Carrying a lower bound's operators from one geometry to the next: one C–C π bond and two C–N π bonds of ethylene beside hydrogen cyanide, 3.40 Å apart

Ethylene beside hydrogen cyanide, stacked in parallel 3.40 Å apart (atoms 1 to 6 are the first one's). Its heavy atoms lie in the xy plane. Bond lengths in Å: C1–C2 1.32; C7–N 1.14. We keep 6 electrons in 6 localized RHF/cc-pVDZ orbitals, and freeze the other 24. Filled in the mean field: 1 = πz(C7–N), 2 = πy(C7–N), 3 = πy(C1–C2). Empty: 4 = πy*(C1–C2), 5 = πz*(C7–N), 6 = πy*(C7–N).

Let a_p and b_p remove an up and a down electron from orbital p, and E_pq = a_p†a_q + b_p†b_q. Then H = Σ h_pq E_pq + ½ Σ (pq|rs) (E_pq E_rs − δ_qr E_ps) is defined by these rounded integrals, with h_pq = h_qp and (pq|rs) = (qp|rs) = (rs|pq). Any others are set to zero. That can drop small repulsion integrals, apart from their mean field, which we add to h. With that and the rounding, this H is only a model of the active space. Energies are in millihartree.
h11 = −2289, h22 = −2305, h33 = −1461, h44 = −1143, h55 = −1888, h66 = −1896, h15 = 102, h23 = 9, h26 = 101, h34 = −3, h36 = 12, h46 = 13
(11|11) = 532, (11|22) = 489, (11|33) = 155, (11|44) = 151, (11|55) = 530, (11|66) = 491, (22|22) = 534, (22|33) = 162, (22|44) = 158, (22|55) = 493, (22|66) = 531, (33|33) = 451, (33|44) = 463, (33|55) = 154, (33|66) = 159, (44|44) = 503, (44|55) = 151, (44|66) = 155, (55|55) = 559, (55|66) = 515, (66|66) = 559
(12|12) = 22, (15|15) = 152, (16|16) = 15, (25|25) = 15, (26|26) = 153, (34|34) = 134, (56|56) = 22
(11|15) = −37, (11|23) = 3, (11|26) = −32, (11|36) = −4, (22|15) = −34, (22|23) = 3, (22|26) = −38, (22|36) = −5, (33|34) = 3, (33|36) = 5, (33|46) = 2, (44|34) = −4, (44|36) = 5, (44|46) = 2, (55|15) = −27, (55|23) = 4, (55|26) = −24, (55|36) = −5, (55|46) = 2, (66|15) = −23, (66|23) = 4, (66|26) = −25, (66|36) = −5, (66|46) = 2
(12|16) = −2, (12|25) = −2, (12|56) = 19, (15|23) = −2, (15|26) = 122, (15|34) = 5, (15|36) = 2, (16|25) = 15, (23|26) = −2, (24|34) = 2, (26|34) = 6, (26|36) = 3, (34|46) = 3

E₀ is the lowest energy of this finite-basis H for 6 electrons with total spin 0. ⟨H⟩ is linear in the moments γ_pq = ⟨E_pq⟩ and Γ(pq|rs) = ⟨E_pq E_rs⟩ − δ_qr γ_ps, the spin-free one- and two-electron reduced density matrices (RDMs). As H is real, we can take the state to be real, with γ_pq = γ_qp and Γ(pq|rs) = Γ(rs|pq) = Γ(qp|sr). Minimizing ⟨H⟩ over all values of the moments that meet a chosen set of necessary conditions is a semidefinite program, and gives a lower bound (the variational 2-RDM method, or bootstrap).

Our operators are the excitations E_pq, the triplet excitations M_pq = √6 b_p†a_q, the singlet pairs S_pq = b_q a_p + b_p a_q, the triplet pairs T_pq = √6 a_q a_p, the hole pairs S† and T†, and c_p = √2 a_p and c†. The square roots only clear fractions. Averaging a state over all directions of its spin leaves γ and Γ unchanged, so we always do so, for trial states too. Then γ and Γ determine the averages of our operators' products. Normal ordering gives
⟨E_pq†E_rs⟩ = δ_pr γ_qs + Γ(qp|rs)
⟨M_pq†M_rs⟩ = 3δ_pr γ_qs − Γ(qp|rs) − 2Γ(qs|rp)
⟨S_pq†S_rs⟩ = Γ(pr|qs) + Γ(ps|qr)

The N-representability conditions that we impose are:
- Sum rules, two for the number of electrons and one for the total spin: Σ γ_pp = 6, Σ_r Γ(pq|rr) = 5γ_pq and Σ_r Γ(pr|rq) = −γ_pq.
- Box bounds: 0 ≤ γ_pp ≤ 2, 0 ≤ Γ(pp|qq) ≤ 4, and any other γ is within ±1 and Γ within ±2.
- ⟨A†A⟩ ≥ 0 for each single operator A above.
- The square O†O has ⟨O†O⟩ ≥ 0 for every real combination O of the operators in a chosen basis, so that their moment matrix ⟨A†B⟩ is positive semidefinite. It has a block for each type of operator, and the constant 1 counts as type E. Complete blocks give the P (S, T), Q (S†, T†) and G (E, M) conditions.

This H is small enough to diagonalize, so we do that first. To make a trial state, we take the main kets of the exact lowest state, and optimize and round their amplitudes. This trial state, which we don't normalize, gives an upper bound. In its kets, pq creates the singlet pair a_p†b_q† + a_q†b_p†, and pp creates a_p†b_p†.
ψ = 200|11 22 33⟩ − 39|11 22 44⟩ − 27|11 33 66⟩ − 27|22 33 55⟩ − 12|15 26 33⟩ + 8|33 55 66⟩ + 6|12 33 56⟩ + 5|11 44 66⟩ + 5|22 44 55⟩ − 4|11 33 55⟩ − 4|22 33 66⟩ + 2|15 26 44⟩ − 2|44 55 66⟩ − |12 44 56⟩
Its energy is U ≈ −7516.082, and its correlation energy, counted from its first ket, is 103. The orbitals hold 1.94, 1.94, 1.93, 0.07, 0.06 and 0.06 electrons. By the gap we mean U minus the lower bound, and by a gain or loss a rise or fall of the lower bound. We also solve with complete blocks beforehand, and use that bound and E₀ to judge our progress and decide when to stop.

We start from 52 operators, and add 6 by a quick search that, after each solve, takes the candidate with the highest estimated gain per operator. That gives this basis:
Complete blocks: E, T
Block M: M15, M51
Block S: S33, S44
Block S†: S22†, S66†
The bound is then −7535.93.

At each step we look for single operators or small groups that would rule out the current minimizer, and shortlist them, mainly by cheap estimates that use ψ. We try each candidate by solving again, and keep the one that raises the bound most per operator. Those that we show or work through are picked afterwards: the winner, and a sample that favours large gains and violations. Choices are made before rounding, and ties or very near ties are broken arbitrarily. Gains, losses and computed bounds follow from the rounded gaps, so a very small gain or loss shows as zero. Moments, matrix entries, weights and other diagnostics are each rounded from unrounded values, so they can disagree in the last digits, or show as zero when small. Numbers are computed in floating point unless they are called proved. Proved bounds are rounded outwards, and the windows between them come from the printed numbers, as do percentages. By the minimizer we mean the optimal moments, taken near their analytic centre if they aren't unique.

The dual solution is a certificate: it writes ⟨H⟩ as the bound plus nonnegative terms, such as weighted squares. A term's slack is its value in ψ, so the slacks add up to the gap and show where the bound, or ψ, falls short. In a tight certificate, an operator's square can therefore have a large weight only if the operator nearly annihilates ψ. A certificate's split into squares isn't unique, so squares that we quote in different places can come from different splits. If a square averages to −v at the minimizer, forcing it up to zero should raise the bound by about kv²/2, where k is its stiffness. A new operator often gains more than that, since it allows other squares too. One extra solve gives the stiffness of every square: 1/k = gᵀ(∇²Φ)⁻¹g, where g is the gradient of that average with respect to the independent moments, and Φ = −μ Σ log det is the interior-point solver's barrier, summed over the blocks and scalar inequalities, at the central path's point with μ = gap/200.

Step 1. The gap is 19.85. We try 29 candidates, and show 10.
Slack in each block or other part of the certificate, leaving out any that rounds to zero: box bounds 1.2, single operators 2.5, E 14.1, M 0.4, S† 0.5, T 1.2.
The off-diagonal moments that lower the minimizer's energy most, relative to ψ, are Γ(15|26) = −0.35 (−0.29 in ψ; coefficient 244 in ⟨H⟩, counting every term with this moment), Γ(26|26) = −0.36 (−0.26 in ψ; coefficient 153 in ⟨H⟩), Γ(16|25) = −0.18 (0.06 in ψ; coefficient 30 in ⟨H⟩) and Γ(15|15) = −0.297 (−0.264 in ψ; coefficient 152 in ⟨H⟩).
add | lowest eigenvector of the enlarged matrix | eigenvalue −v | eigenvector's square in ψ | k | kv²/2 | gain
M16, M25, M52 | 0.8 M16 + 0.5 M25 − 0.2 M52 | −0.23 | 0.068 | 110 | 2.9 | 2.79
M16, M52 | M16 − 0.2 M52 | −0.13 | 0.028 | 260 | 2.2 | 1.44
M26 | 0.7 M26 + 0.7 M15 − 0.2 M51 | −0.15 | 0.11 | 190 | 2.1 | 5.68
M26, M62 | 0.7 M26 + 0.6 M15 − 0.2 M62 − 0.2 M51 | −0.41 | 0.071 | 59 | 5.0 | 13.10
M44 | 0.7 M44 − 0.7 M15 + 0.1 M51 | −0.015 | 0.0045 | 62 | 0.01 | 0.01
M62 | M15 − 0.2 M51 − 0.1 M62 | −0.087 | 0.055 | 310 | 1.2 | 2.18
S11 | S44 + 0.2 S33 + 0.1 S11 | −0.035 | 0.035 | 26 | 0.02 | 0.01
S12, S56 | S56 + 0.3 S12 | −0.14 | 0.038 | 230 | 2.3 | 2.65
S46 | 0.8 S44 + 0.5 S46 + 0.2 S33 | −0.034 | 0.0007 | 74 | 0.04 | 0.13
S11† | 0.7 S22† + 0.6 S11† + 0.2 S66† | −0.13 | 0.069 | 120 | 1.0 | 1.22
We keep M26 and M62. To see why M26 and M62 go together, note that M26|11 33 66⟩ = −M62|11 22 33⟩. These kets have amplitudes −27 and 200 in ψ, so they cancel in M26 − 0.14 M62. Its square averages to 0.0079 in ψ, against 0.12 for M26 alone. The new certificate has M62 in the square of M26 + 0.84 M15 − 0.17 M62 − 0.15 M51, with weight 38, and its cross terms with M62 supply 22 of the coefficient 30 of Γ(16|25) in ⟨H⟩.

Step 2. The gap is 6.75. We try 29 candidates, and show 8.
Terms with most slack, taking at most one from each block: the square of E25 − E16 − 0.16 E61 + 0.16 E52 + … with weight 33 has 1.7.
Off the diagonal, the energy is lowered most by Γ(26|26) = −0.31 (−0.26 in ψ; coefficient 153 in ⟨H⟩), Γ(15|15) = −0.30 (−0.26 in ψ; coefficient 152 in ⟨H⟩) and Γ(16|16) = −0.20 (−0.04 in ψ; coefficient 15 in ⟨H⟩).
add | eigenvector | −v | in ψ | k | kv²/2 | gain
M16, M61 | M16 − 0.1 M61 | −0.059 | 0.10 | 110 | 0.19 | 0.22
M25, M35, M61 | 0.8 M25 − 0.6 M35 − 0.07 M61 | −0.12 | 0.008 | 27 | 0.19 | 0.25
M34 | 0.7 M26 + 0.5 M15 + 0.4 M34 − 0.1 M62 + … | −0.074 | 0.047 | 25 | 0.07 | 0.09
S11 | S44 + 0.2 S33 + 0.07 S11 | −0.019 | 0.019 | 22 | <0.01 | 0.00
S12, S56 | S56 + 0.1 S12 | −0.017 | 0.0026 | 1300 | 0.19 | 0.20
S46 | 0.7 S44 + 0.7 S46 + 0.1 S33 | −0.038 | 0.0011 | 56 | 0.04 | 0.06
S11†, S55† | 0.7 S22† + 0.7 S11† + 0.2 S66† + 0.2 S55† | −0.13 | 0.037 | 81 | 0.68 | 1.10
S55† | S22† + 0.2 S66† + 0.1 S55† | −0.040 | 0.030 | 350 | 0.28 | 0.22
We keep S11† and S55†. Note that S11†|22 33 55⟩ = S55†|11 22 33⟩. These kets have amplitudes −27 and 200 in ψ, so they cancel in S11† + 0.14 S55†. Its square averages to 0.0034 in ψ, against 0.076 for S11† alone. The new certificate has S55† in the square of S11† + 0.99 S22† + 0.22 S66† + 0.22 S55†, with weight 10, and its cross terms with S55† supply 8.5 of the coefficient 15 of Γ(25|25) in ⟨H⟩.

Step 3. The gap is 5.65. We try 50 candidates, and show 8.
add | eigenvector | −v | in ψ | k | kv²/2 | gain
M16, M25 | 0.7 M25 − 0.7 M16 | −0.055 | 0.037 | 230 | 0.35 | 0.32
M24 | 0.8 M15 + 0.5 M24 − 0.1 M51 − 0.06 M26 + … | −0.034 | 0.0054 | 38 | 0.02 | 0.07
M25, M52, M61 | M25 − 0.09 M61 − 0.07 M52 | −0.071 | 0.020 | 250 | 0.63 | 0.44
M34 | 0.7 M26 + 0.6 M15 + 0.4 M34 − 0.1 M62 + … | −0.065 | 0.042 | 26 | 0.05 | 0.07
S11, S22, S55, S66 | 0.7 S55 + 0.6 S66 + 0.4 S44 + 0.2 S11 + … | −0.12 | 0.016 | 8.8 | 0.06 | 1.78
S12†, S56† | S12† + 0.1 S56† | −0.021 | 0.0018 | 1500 | 0.33 | 0.26
T12†, T13†, T56† | 0.9 T12† − 0.3 T13† + 0.07 T56† | −0.042 | 0.0080 | 120 | 0.11 | 0.37
T12†, T56† | T12† + 0.07 T56† | −0.030 | 0.0083 | 960 | 0.43 | 0.32
We keep S11, S22, S55 and S66. Note that S55|22 33 55⟩ = S11|11 22 33⟩. These kets have amplitudes −27 and 200 in ψ, so they cancel in S55 + 0.14 S11. Its square averages to 0.0034 in ψ, against 0.076 for S55 alone. The new certificate has S11 in the square of S55 + 0.96 S66 + 0.18 S22 + 0.18 S11 + …, with weight 13, and its cross terms with S11 supply 9.0 of the coefficient 15 of Γ(16|16) in ⟨H⟩.

With 8 operators added, the gap is 3.87. We stop here, and accept this gap against the 2.946 that complete blocks would leave. We try removing each operator in turn, and drop 15 that add little. We keep these, with a gap of 4.01:
Block E: all but E11, E35, E41, E45, E53, E54 and E61
Block M: M15, M26, M51, M62
Block S: S11, S22, S33, S44, S55, S66
Block S†: S11†, S22†, S55†, S66†
Block T: T12, T15, T26, T34, T36, T45, T56

The sum-of-squares certificate for the conditions that we chose, rounded to rational numbers and verified in exact arithmetic, proves E₀ ≥ −7520.10. These are some of its main squares:
weight | operator | slack
311 | E33 + E44 + 0.09 E15 − 2.16 + … | 0.18
247 | E15 + 0.52 E26 + 0.23 E62 + 0.22 E51 + … | 1.25
178 | E26 + 0.15 E51 + 0.14 E62 + 0.09 + … | 0.69
89 | S44 + 0.2 S33 + … | 0.03
The sum E33 + E44 counts the electrons in πy(C1–C2) and πy*(C1–C2) together, and that number fluctuates much less than its parts: its variance is 0 in ψ, against 0.14 for E33 alone.

With the trial state, we have proved −7520.10 ≤ E₀ ≤ −7516.08, a window of 4.02, or 3.9% of ψ's correlation energy. Our earlier diagonalization gave E₀ ≈ −7516.50, so the lower bound is off by 3.60 and the upper by 0.42.

The next geometry: one C–C π bond and two C–N π bonds of ethylene beside hydrogen cyanide, 1.90 Å apart. The orbitals are now 1 = πz(C7–N), 2 = π(C7–N), 3 = π(C1–C2), 4 = π*(C1–C2), 5 = πz*(C7–N), 6 = π*(C7–N). We number each geometry's orbitals to match the last as well as we can, by their names, integrals and mean-field density, and carry each operator over by those numbers. H now has these integrals:
h11 = −2487, h22 = −2538, h33 = −1883, h44 = −1547, h55 = −2104, h66 = −2032, h15 = 132, h23 = 178, h24 = 65, h26 = 78, h34 = −15, h36 = 116, h46 = 113
(11|11) = 526, (11|22) = 493, (11|33) = 254, (11|44) = 259, (11|55) = 529, (11|66) = 479, (22|22) = 577, (22|33) = 262, (22|44) = 283, (22|55) = 508, (22|66) = 505, (33|33) = 472, (33|44) = 441, (33|55) = 254, (33|66) = 287, (44|44) = 526, (44|55) = 262, (44|66) = 274, (55|55) = 564, (55|66) = 502, (66|66) = 558
(12|12) = 21, (13|13) = 2, (14|14) = 2, (15|15) = 151, (16|16) = 15, (23|23) = 8, (24|24) = 11, (25|25) = 16, (26|26) = 127, (34|34) = 112, (35|35) = 2, (36|36) = 22, (45|45) = 3, (46|46) = 9, (56|56) = 21
(11|15) = −22, (11|23) = −12, (11|24) = −31, (11|26) = −16, (11|36) = −43, (22|15) = −72, (22|23) = −5, (22|24) = −37, (22|26) = −76, (22|34) = −13, (22|36) = −42, (22|46) = 8, (33|15) = 13, (33|23) = −5, (33|24) = 20, (33|26) = 18, (33|34) = 40, (33|36) = 34, (33|46) = 17, (44|15) = −17, (44|23) = −11, (44|24) = 27, (44|26) = −16, (44|34) = −55, (44|36) = 32, (44|46) = 5, (55|15) = −38, (55|23) = −9, (55|24) = −34, (55|26) = −32, (55|36) = −46, (55|46) = 4, (66|15) = 25, (66|23) = −17, (66|24) = −31, (66|26) = 29, (66|34) = 17, (66|36) = −52, (66|46) = −2
(12|14) = −3, (12|25) = −8, (12|35) = −3, (12|56) = 17, (13|16) = −3, (13|25) = −2, (13|56) = −2, (14|45) = −2, (14|56) = −2, (15|23) = −14, (15|24) = 8, (15|26) = 111, (15|34) = 21, (15|36) = −7, (15|46) = −13, (16|25) = 13, (16|35) = −2, (16|45) = −2, (16|56) = 5, (23|24) = −2, (23|26) = −16, (23|34) = 9, (23|36) = 6, (23|46) = 5, (24|26) = 8, (24|34) = −3, (24|36) = 10, (25|45) = −3, (25|56) = −3, (26|34) = 26, (26|36) = −7, (26|46) = −14, (34|36) = 8, (34|46) = 19, (35|56) = −4, (36|46) = 6

As before, we first diagonalize H, solve with complete blocks, and make a trial state:
ψ = 200|11 22 33⟩ − 32|11 22 44⟩ − 26|22 33 55⟩ − 23|11 33 66⟩ + 15|11 26 33⟩ − 14|11 22 34⟩ − 13|15 26 33⟩ + 10|11 22 36⟩ − 10|11 24 33⟩ + 6|33 55 66⟩ + 5|12 33 56⟩ − 5|15 22 33⟩ + 4|11 23 44⟩ − 4|11 33 55⟩ + 4|11 44 66⟩ + 4|22 44 55⟩ + 3|11 22 46⟩ − 3|11 26 34⟩ − 3|11 26 44⟩ − 3|22 33 66⟩ + 2|11 33 46⟩ + 2|11 34 66⟩ − 2|12 33 45⟩ + 2|15 26 44⟩ + 2|15 33 66⟩ + 2|22 34 55⟩ + |11 23 66⟩ − |15 22 34⟩ − |15 22 36⟩ + |15 26 34⟩
Its energy is U ≈ −8354.214, and its correlation energy, counted from its first ket, is 87. The orbitals hold 1.94, 1.93, 1.94, 0.07, 0.06 and 0.07 electrons, each rounded separately.

With the same 51 operators, the bound is −8502.4 and the gap is 148.2. This is what removing some of them would lose, for the last H and for this one:
operator | loss before | loss now
E14 | 0.30 | 28.1
E64 | 1.93 | 35.4
E66 | 62.6 | 309
M15 | 6.06 | 7.2
M51 | 6.25 | 4.7
S44 | 13.73 | 16.2
T15 | 2.50 | 8.4
T26 | 2.61 | 2.4
T36 | 0.26 | 16.6
T56 | 0.60 | 0.3

In tables, O combines the new operators, and perhaps some already in the basis, so that its square has a negative average at the minimizer.

Steps 1 to 4, showing only what we keep:
step | gap | add | O | ⟨O†O⟩ | in ψ | gain
1 | 148.2 | E35 | E35 − 0.7 E21 + 0.7 E31 | −5.6 | 0.04 | 69.3
2 | 78.9 | E45 | E14 − E45 | −4.0 | 0.06 | 28.2
3 | 50.7 | E61 | E35 − 0.7 E61 | −1.9 | 0.91 | 15.9
4 | 34.8 | S46 | S44 + 0.8 S46 + 0.2 S33 | −0.20 | 0.017 | 5.2

Step 5. The gap is 29.62. We try 30 candidates, and show 11.
Terms with most slack: the square of E34 + 0.82 E26 + 0.8 E15 − 0.34 E44 + … with weight 99 has 8; the square of T34 + 0.65 T36 + 0.48 T26 + 0.32 T15 with weight 37 has 2.1.
(a) The minimizer has Γ(25|45) = 0.22 (0.00 in ψ; coefficient −6 in ⟨H⟩), γ44 = 0.13, γ55 = 0.08, Γ(25|52) = −0.07 and Γ(45|54) = −0.02. For O = E25 − 0.8 E54,
⟨O†O⟩ = [γ55 + Γ(25|52)] + 0.64[γ44 + Γ(45|54)] − 1.6Γ(25|45) = 0.01 + 0.07 − 0.35 = −0.27, against 0.044 in ψ.
Adding E54 would give the enlarged matrix the lowest eigenvalue −0.23, whose eigenvector's square has stiffness 28, which suggests a gain of 0.74. It gains 2.68.
(b) The minimizer has Γ(34|44) = 0.096 (0.02 in ψ; coefficient −110 in ⟨H⟩), Γ(34|34) = −0.40 (−0.30 in ψ; coefficient 112 in ⟨H⟩), Γ(33|33) = 1.77, Γ(33|34) = −0.14, Γ(33|44) = 0.10, Γ(34|43) = 0.04 and Γ(44|44) = 0.091. For O = S44 − 0.7 S34 + 0.2 S33,
⟨O†O⟩ = 2Γ(44|44) + 0.49[Γ(33|44) + Γ(34|43)] + 0.08Γ(33|33) − 2.8Γ(34|44) + 0.8Γ(34|34) − 0.56Γ(33|34) = 0.182 + 0.069 + 0.142 − 0.269 − 0.320 + 0.078 = −0.118, against 0.032 in ψ.
Adding S34 would give eigenvalue −0.10 and stiffness 75, so we expect 0.38. It gains 2.80.
(c) The minimizer has Γ(13|65) = −0.05 (0.00 in ψ; coefficient −4 in ⟨H⟩) and Γ(16|35) = 0.15 (0.01 in ψ; coefficient −4 in ⟨H⟩). For A = M15, B = M36 and C = M51,
⟨A†A⟩ = 3γ55 − 2Γ(11|55) − Γ(15|51) = 0.15
⟨A†B⟩ = −2Γ(13|65) − Γ(15|63) = 0.12, ⟨B†B⟩ = 3γ66 − 2Γ(33|66) − Γ(36|63) = 0.06
⟨A†C⟩ = −3Γ(15|15) = 0.87, ⟨B†C⟩ = −Γ(15|36) − 2Γ(16|35) = −0.33, ⟨C†C⟩ = 3γ11 − 2Γ(11|55) − Γ(15|51) = 5.66
So O = A − 0.9B − 0.2C has ⟨O†O⟩ = −0.26, against 0.043 in ψ.
Adding M36 would give eigenvalue −0.21 and stiffness 88, so we expect 1.9. It gains 3.11.
Gains from other candidates: M25 and M54 → 0.70; M44 → 0.54; M55 → 0.19; M64 → 0.54; S24 → 1.17; S26 → 0.24; S24† → 0.26; T24 → 2.89.
We keep M36, which moves an electron from π*(C7–N) to π(C1–C2) and flips its spin. Since M36 puts an electron into the nearly full π(C1–C2), it nearly annihilates ψ, and its square averages to only 0.0078 there. The new certificate has M36 in the square of M26 + 0.9 M15 − 0.49 M36 − 0.18 M62 + …, with weight 21, and its cross terms with M36 supply −11 of the coefficient −14 of Γ(26|36) in ⟨H⟩.

Step 6. The gap is 26.51. We try 29 candidates, and show 8.
Slack by part: single operators 0.5, E 21.7, M 0.5, S 1.5, S† 0.3, T 2.0.
(a) The minimizer has Γ(16|45) = 0.181 (0.00 in ψ; coefficient −4 in ⟨H⟩), γ44 = 0.12, γ55 = 0.085, Γ(11|55) = 0.04, Γ(15|46) = 0.02, Γ(15|51) = 0.02, Γ(44|66) = 0.03 and Γ(46|64) = −0.02. For O = M15 + 0.8 M64,
⟨O†O⟩ = [3γ55 − 2Γ(11|55) − Γ(15|51)] + 0.64[3γ44 − 2Γ(44|66) − Γ(46|64)] − 1.6[Γ(15|46) + 2Γ(16|45)] = 0.16 + 0.20 − 0.61 = −0.25, against 0.21 in ψ.
Adding M64 would give eigenvalue −0.25 and stiffness 12, so we expect 0.38. It gains 0.73.
(b) The minimizer has Γ(25|45) = 0.20 (0.00 in ψ; coefficient −6 in ⟨H⟩), Γ(25|52) = −0.06 and Γ(45|54) = −0.03. For O = E25 − 0.8 E54,
⟨O†O⟩ = [γ55 + Γ(25|52)] + 0.64[γ44 + Γ(45|54)] − 1.6Γ(25|45) = 0.03 + 0.06 − 0.32 = −0.23, against 0.044 in ψ.
Adding E54 would give eigenvalue −0.24 and stiffness 18, so we expect 0.52. It gains 2.67.
(c) The minimizer has Γ(25|65) = −0.026 (−0.003 in ψ; coefficient −6 in ⟨H⟩) and Γ(14|16) = 0.07 (0.00 in ψ; coefficient 0 in ⟨H⟩). For A = S55, B = S46, C = S26 and D = S11,
⟨A†A⟩ = 2Γ(55|55) = 0.110
⟨A†B⟩ = 2Γ(45|65) = −0.022, ⟨B†B⟩ = Γ(44|66) + Γ(46|64) = 0.011
⟨A†C⟩ = 2Γ(25|65) = −0.053, ⟨B†C⟩ = Γ(24|66) + Γ(26|64) = 0.031, ⟨C†C⟩ = Γ(22|66) + Γ(26|62) = 0.103
⟨A†D⟩ = 2Γ(15|15) = −0.595, ⟨B†D⟩ = 2Γ(14|16) = 0.150, ⟨C†D⟩ = 2Γ(12|16) = 0.00, ⟨D†D⟩ = 2Γ(11|11) = 3.78
So O = A − 0.9B + 0.7C + 0.2D has ⟨O†O⟩ = −0.045, against 0.055 in ψ.
Adding S26 would give eigenvalue −0.033 and stiffness 180, so we expect 0.10. It gains 0.28.
Gains from other candidates: S24 → 1.26; S34 → 2.35; S26† → 0.24; S33† and S44† → 1.38; T24 → 2.59.
We keep E54, which moves an electron from π*(C1–C2) to πz*(C7–N). Since E54 takes an electron from the nearly empty π*(C1–C2), it nearly annihilates ψ, and its square averages to only 0.065 there. The new certificate has E54 in the square of E56 + 0.78 E54 + 0.45 E12 − 0.26 E13 + …, with weight 29, and its cross terms with E54 supply 45 of the coefficient 226 of γ46 in ⟨H⟩.

Steps 7 to 9, showing only what we keep:
step | gap | add | O | ⟨O†O⟩ | in ψ | gain
7 | 23.84 | T24 | T26 + T34 + 0.9 T24 | −0.12 | 0.088 | 2.48
8 | 21.36 | S34 | S44 − 0.7 S34 + 0.2 S33 | −0.10 | 0.032 | 2.45
9 | 18.91 | M34, M43 | M34 + 0.5 M26 − 0.2 M43 | −0.25 | 0.034 | 4.79

With 10 operators added, the gap is 14.12. We stop here to keep the program small. We try removing each operator in turn, and drop T12, T45 and T56, which add little. The gap is then 14.29.

The sum-of-squares certificate for the conditions that we chose, rounded to rational numbers and verified in exact arithmetic, proves E₀ ≥ −8368.51. These are some of its main squares:
weight | operator | slack
257 | E33 + 0.92 E44 + 0.26 E36 − 2.25 + … | 1.0
250 | E15 + 0.47 E26 + 0.21 E51 + 0.34 + … | 2.1
158 | E26 − 0.21 E22 + 0.18 E34 + 0.31 + … | 1.0
138 | E34 − 0.22 E44 + 0.19 E36 + 0.21 + … | 1.2
The sum E33 + E44 counts the electrons in π(C1–C2) and π*(C1–C2) together, and that number fluctuates much less than its parts: its variance is 0.011 in ψ, against 0.11 for E33 alone.

With the trial state, we have proved −8368.51 ≤ E₀ ≤ −8354.21, a window of 14.30, or 16% of ψ's correlation energy. Our earlier diagonalization gave E₀ ≈ −8355.54, so the lower bound is off by 12.97 and the upper by 1.33.

Here is a summary, with the gap that each H has if we give it the final basis, or complete blocks:
distance in Å | gap at first | added | dropped | kept | gap then | with the final basis | with complete blocks
3.4 | 19.85 | 8 | 15 | 51 | 4.01 | 4.03 | 2.946
1.9 | 148.2 | 10 | 3 | 58 | 14.29 | 14.29 | 6.58